Temple's bound for H₇⁶⁺ as a piece of the face-centred cubic lattice

Nuclei 1–7, each of charge 1, are fixed at (0,1,1), (1,0,1), (1,1,0), (1,2,1), (2,2,0), (2,3,1) and (3,2,1), in units of 3/√2. An electron in ℝ³, at distances r₁, …, r₇ from them, has H = −½Δ − 1/r₁ − … − 1/r₇ in atomic units. We enclose its ground energy E from a trial function's mean ⟨H⟩ and variance σ².

Bounds are rounded outwards (lower ones down, upper ones up), and gaps come from the printed numbers. Each basis's ⟨H⟩ and Eckart's numerator are rounded up, and ρ and Eckart's denominator down.

The point group Cs makes the sites within {1,6}, {2,7} and {3,5} equivalent. The distances, which the sums use unrounded, are
site | to 1 | to 2 | to 3 | to 4 | to 5 | to 6 | to 7 | others' charge/distance, summed | ⟨H⟩ in its 1s orbital
1 | 0 | 3 | 3 | 3 | 5.20 | 6 | 6.71 | 1.51 | −2.00
2 | 3 | 0 | 3 | 4.24 | 5.20 | 6.71 | 6 | 1.41 | −1.90
3 | 3 | 3 | 0 | 3 | 3 | 5.20 | 5.20 | 1.72 | −2.20
4 | 3 | 4.24 | 3 | 0 | 3 | 3 | 4.24 | 1.80 | −2.29

The ground state has no node, so the group leaves it unchanged, and all trial functions below are invariant too. If ρ is at most the next level of that symmetry, then ⟨(H−E)(H−ρ)⟩ ≥ 0, so E ≥ ⟨H⟩ − σ²/(ρ − ⟨H⟩) once ⟨H⟩ < ρ. Birman–Schwinger with N Sturmian shells on each of the 7 sites and a bounded tail certifies these floors under the first three such levels:
N | lowest | second | third | time
2 | −4.51 | −4.50 | −4.50 | 20 ms
4 | −2.70 | −2.52 | −2.52 | 30 ms
6 | −2.50 | −2.20 | −2.12 | 0.1 s
8 | −2.48 | −2.15 | −2.03 | 0.5 s
10 | −2.467 | −2.127 | −2.007 | 3.1 s
So take ρ = −2.13.

As a first trial function u, add up
3e^(−0.8rᵢ²) for i = 1,6;
e^(−0.8rᵢ²) for i = 2,7;
e^(−0.1rᵢ²) + 7e^(−0.8rᵢ²) for i = 3,5;
2e^(−0.1r₄²) + 10e^(−0.8r₄²).
With T = −½Δ and V = T − H, normalized u has ⟨T⟩ = 0.387, ⟨V⟩ = 2.720, ‖Tu‖² = 0.627, 2⟨Tu,Vu⟩ = 2.964 and ⟨V²⟩ = 8.227. So ⟨H⟩ is in [−2.333, −2.332] and σ² = ‖Hu‖² − ⟨H⟩² ≈ 0.627 − 2.964 + 8.227 − 5.440, from unrounded integrals, is at most 0.451, which gives E ≥ −2.333 − 0.451/0.202 ≥ −4.57.

Now give each site Gaussians with exponents 0.02×2.5ʲ, j = 0–31 for s, 1–10 for p, 1–6 for d and 2–4 for f, and keep their combinations of that symmetry; the interval integrals take 14 s. Temple uses the Ritz vector, and Lehmann's bound is Temple's maximized over the basis, which grows in j or in angular momentum, whichever gives the smaller σ². The split is the percentage of σ² within 0.12 of a site, from 0.12 to 1.2, and beyond 1.2 (uncertified).
basis | size | ⟨H⟩ | σ² ≤ | split | Temple | Lehmann | its gap/(−E)
s, j≤3 | 16 | −2.365 | 0.326 | 30/50/20 | −3.76 | −3.66 | 53%
sp, j≤3 | 49 | −2.410 | 0.250 | 36/55/9 | −3.31 | −3.20 | 32%
sp, j≤6 | 94 | −2.456 | 0.179 | 84/14/2 | −3.01 | −2.89 | 18%
sp, j≤10 | 154 | −2.458 | 0.0397 | 89/3/8 | −2.58 | −2.57 | 4.6%
sp, j≤15 | 174 | −2.4580 | 0.00777 | 48/13/39 | −2.482 | −2.481 | 0.94%
spd, j≤15 | 282 | −2.4595 | 0.00407 | 92/3/5 | −2.472 | −2.472 | 0.51%
spd, j≤20 | 302 | −2.45959 | 0.000697 | 55/14/31 | −2.4618 | −2.4615 | 0.078%
spd, j≤25 | 322 | −2.459593 | 0.000364 | 13/28/59 | −2.46070 | −2.46048 | 0.036%
spdf, j≤25 | 397 | −2.459648 | 9.11×10⁻⁵ | 48/22/30 | −2.45993 | −2.45987 | 0.0090%
spdf, j≤31 | 421 | −2.459648 | 5.51×10⁻⁵ | 15/36/49 | −2.45982 | −2.45976 | 0.0046%
In the last row Temple's bound is 5.51×10⁻⁵/0.330 ≈ 0.00017 under ⟨H⟩, and beats the Sturmian floor −2.467.

Raising the top exponent from 18626 to 1.8×10⁶ divides σ² by 5.8 and lifts Temple's bound by 0.010, while the unrounded ⟨H⟩ moves by 8×10⁻⁹. A missing cusp costs variance in proportion to (charge × ψ)² at the site. The best ψ has |ψ| = 0.10 at {1,6}, |ψ| = 0.055 at {2,7}, |ψ| = 0.25 at {3,5} and |ψ| = 0.36 at {4}, which, counting every site, predicts shares of 7%, 2%, 45% and 46%; within 0.12 of the sites, the row spd, j≤15 has 7%, 2%, 45% and 46%.

Leaving out some of the 421 functions moves the two unrounded bounds as follows:
left out | ⟨H⟩ rises by | Lehmann falls by
j>10 | 6.9×10⁻⁶ | 0.098
exponents up to 0.05 | 2.8×10⁻⁷ | 3.6×10⁻⁶
p | 0.0013 | 0.017
d | 0.00096 | 0.0067
f | 5.4×10⁻⁵ | 0.00061
those on {1,6} | 0.0037 | 0.011
those on {2,7} | 0.0012 | 0.0035
those on {3,5} | 0.024 | 0.019
those on {4} | 0.024 | 0.015

The second level's floor from N = 4, −2.52, is under E itself and can't serve as ρ. With ρ = −2.2 from N = 6, Temple's last gap would be 0.00021 in place of 0.00017. Ignoring symmetry, ρ couldn't exceed the first excited level, about −2.226 (uncertified), which would widen the gap at least 1.4-fold. Lehmann's method with two levels under ρ = −2.01 gives E ≥ −2.45973. Its floor for the second level of this symmetry, with the second Ritz value, puts that level in [−2.11410, −2.11382], which is [0.34554, 0.34591] above E. By Eckart's inequality, at most (⟨H⟩ − E)/(ρ − E) ≤ 8.2×10⁻⁵/0.329 ≤ 0.00025 of the last Ritz vector's squared norm lies outside the true state. Altogether −2.45973 ≤ E ≤ −2.459648.